Moment hierarchy for the transverse-field Ising antiferromagnet on the triangle-decorated body-centred cubic lattice, J = (1, 1), h = 2

Spins 1/2 with Pauli matrices X, Y, Z sit on the infinite body-centred cubic lattice with an extra site joined to both ends of every bond. Its 3D cell has five sites (A, B1 to B4), and A(1,0,0) is A shifted by (1,0,0) cells. Each cell's twelve bonds form two symmetry classes:
class 1, J₁ = 1: A–A(1,0,0), A–A(0,1,0), A–A(0,0,1), A–A(1,1,1) (original bonds, making a connected net)
class 2, J₂ = 1: A–B1, A–B1(0,0,−1), A–B2, A–B2(1,0,0), A–B3, A–B3(−1,−1,−1), A–B4, A–B4(0,1,0) (making a connected net)
H = Σ J ZᵢZⱼ − h Σ Xᵢ counts each bond once, with h = 2. Bound the ground-state energy per site, e.

Bounds and proved ranges are rounded outwards (lower ends down, upper ends up). Gaps and percentages come from the printed numbers.

Let z₁, z₂ be the means of ⟨ZZ⟩ over each class and x(A), x(B) those of ⟨X⟩ over each letter's sites. Then e = 0.8 z₁ + 1.6 z₂ − 0.4 x(A) − 1.6 x(B). Squares give a first bound. Products are symmetrized, so that anticommuting strings cancel, and a string outside H is bounded by ±1.
Call A site 0 and A(1,0,0), A(−1,0,0), A(0,1,0), A(0,−1,0), A(0,0,1), A(0,0,−1), A(1,1,1), A(−1,−1,−1), B1, B2, B3, B4, B1(0,0,−1), B2(1,0,0), B4(0,1,0), B3(−1,−1,−1) sites 1 to 16, with T₁ = Z₀Z₁+Z₀Z₂+Z₀Z₃+Z₀Z₄+Z₀Z₅+Z₀Z₆+Z₀Z₇+Z₀Z₈, T₂ = Z₀Z₉+Z₀Z₁₀+Z₀Z₁₁+Z₀Z₁₂+Z₀Z₁₃+Z₀Z₁₄+Z₀Z₁₅+Z₀Z₁₆ and T₃ = X₀. For V = −1.46 − 0.13 T₁ + T₃,
  0 ≤ V² = 2.1316 + 0.3796 T₁ − 2.92 T₃ + 0.0169 T₁² − 0.26 T₁T₃ + T₃².
On average T₁ = 8z₁, T₃ = x(A), T₁² ≤ 64, T₁T₃ = 0 and T₃² = 1, so 3.0368 z₁ − 2.92 x(A) ≥ −4.2132.
Call B1 site 0 and A, A(0,0,1) sites 1 to 2, with T₁ = Z₀Z₁+Z₀Z₂ and T₂ = X₀. For V = −1.07 − 0.5 T₁ + T₂,
  0 ≤ V² = 1.1449 + 1.07 T₁ − 2.14 T₂ + 0.25 T₁² − T₁T₂ + T₂².
On average T₁ = 2z₂, T₂ = x(B), T₁² = 2 + 2z₁, T₁T₂ = 0 and T₂² = 1, so 0.5 z₁ + 2.14 z₂ − 2.14 x(B) ≥ −2.6449.
Multiplying by 10/73 and 0.7477 and adding gives e ≥ −2.55475 + R, with the remainder R = 0.01015 z₁ − 0.00008 z₂ + 0.00008 x(B) (rounded away from zero). Since z₁ ≥ −1, z₂ ≤ 1 and x(B) ≥ −1, R ≥ −0.01031. So e ≥ −2.5651.

Any state bounds e from above. These repeat a unit along the given cell vectors, perhaps with commuting or disjoint gates on top, so that interval arithmetic can evaluate them on the infinite lattice.
optimized unit | repeated by | e ≤
ten unentangled spins | (1,1,0) (1,0,1) (0,1,1) | −2.45 + 10⁻⁶
ten spins with 24 commuting gates exp(−iθSᶻSᶻ), one a bond, in local axes | (1,1,0) (1,0,1) (0,1,1) | −2.4557
one 10-site cluster | (1,1,0) (1,0,1) (0,1,1) | −2.4532
one 16-site and four 1-site clusters joined by three 4-site gates | (1,1,2) (1,−1,0) (0,1,−1) | −2.4548

The matrix ⟨P†Q⟩ over any list of operators is positive semidefinite in every state. A ground state averaged over symmetries keeps its energy, so entries can be equated under translations and 48 point operations, and many vanish or coincide by spin symmetries and time reversal. Optimizing over the remaining entries, or moments, is a semidefinite program, whose dual certificate is verified in interval arithmetic. Lists are centred on A and B1, with 1 included, and reach is the sum of an operator's sites' distances from the centre, in bonds. For example, with A, A(1,0,0), B1, A(−1,0,0) as sites 0 to 3, the matrix's real part includes
P \ Q | Z₀ | Z₁ | Z₂ | Z₃ | iY₀
Z₀ | 1 | z₁ | z₂ | z₁ | x(A)
Z₁ | z₁ | 1 | ⟨Z₁Z₂⟩ | ⟨Z₁Z₃⟩ | 0
Z₂ | z₂ | ⟨Z₁Z₂⟩ | 1 | ⟨Z₂Z₃⟩ | 0
Z₃ | z₁ | ⟨Z₁Z₃⟩ | ⟨Z₂Z₃⟩ | 1 | 0
iY₀ | x(A) | 0 | 0 | 0 | 1

rung | operators added (how many at each centre) | moments | e ≥ | relative gap to −2.4557 | uncertified z₁, z₂, x(A), x(B) | seconds
1 | X, Y, Z to reach 1 (51+9); H's own bond strings to reach 1 (16+2) | 49 | −2.4904 | 1.4% | −0.84, −0.06, 0.39, 0.98 | <0.1
2 | X, Y, Z to reach 2 (297+93); H's own bond strings to reach 2 (24+3) | 276 | −2.4824 | 1.1% | −0.86, −0.05, 0.36, 0.98 | 0.6
3 | other Pauli strings on bonds to reach 1 (128+16) | 586 | −2.4598 | 0.17% | −0.90, −0.02, 0.30, 1.00 | 2
4 | H's own bond strings to reach 4 (192+57); other Pauli strings on bonds to reach 2 (192+24) | 1329 | −2.4588 | 0.13% | −0.90, −0.01, 0.30, 1.00 | 6

Starting from rung 3's −2.4598, each group of operators is either dropped or extended by one shell, and the extensions' gains were used to choose rung 4:
operators | e ≥ if dropped | next reach (how many) | moments | e ≥ if extended
X, Y, Z | −2.4644 | not run | – | –
H's own bond strings | −2.4607 | 3 (136+31) | 889 | −2.4596
other Pauli strings on bonds | −2.4824 | 2 (192+24) | 832 | −2.4591
Dropping other Pauli strings on bonds costs most, 0.0226 or 551% of that rung's gap. Of the extensions that were run, that of other Pauli strings on bonds gains most, 0.0007 or 17% of that rung's gap.

Rung 4 raises the −2.5651 worked out above to −2.4588, with a separate certificate that isn't printed. So −2.4588 ≤ e ≤ −2.4557, which is 0.0057 to 0.0088 below the unentangled state's −2.45. Minimizing and maximizing a mean under rung 3 and e ≤ −2.4557 bounds it too.
symmetry-averaged mean | rung 4, uncertified | best trial state | proved range
z₁ | −0.900 | −0.916 | −0.946 to −0.833
z₂ | −0.015 | −0.008 | −0.036 to −0.004
x(A) | 0.298 | 0.280 | not run
x(B) | 0.998 | 0.999 | ≥ 0.988
ZZ on A–B1(1,0,0) (2 steps) | 0.0004 | not run | −0.010 to 0.012
ZZ on A–A(1,1,0) (2 steps) | 0.899 | not run | 0.827 to 0.946

At other values of h, rung 3 and a state with commuting gates, its repeating unit and angles chosen afresh for each row, give these bounds, beside the rung's uncertified means:
h | e ≥ | e ≤ | relative gap | z₁ | z₂ | x(A) | x(B) | ZZ on A–B1(1,0,0)
0.5 | −1.2047 | −1.2035 | 0.10% | −0.98 | −0.01 | 0.09 | 1.00 | −0.0003
1 | −1.6162 | −1.6140 | 0.14% | −0.96 | −0.01 | 0.16 | 1.00 | −0.0001
1.5 | −2.0346 | −2.0314 | 0.16% | −0.94 | −0.01 | 0.23 | 1.00 | 0.00
2.5 | −2.8920 | −2.8867 | 0.18% | −0.85 | −0.02 | 0.37 | 1.00 | 0.0004
3 | −3.3310 | −3.3244 | 0.20% | −0.79 | −0.03 | 0.44 | 1.00 | 0.001
4 | −4.2298 | −4.2204 | 0.22% | −0.65 | −0.04 | 0.58 | 1.00 | 0.001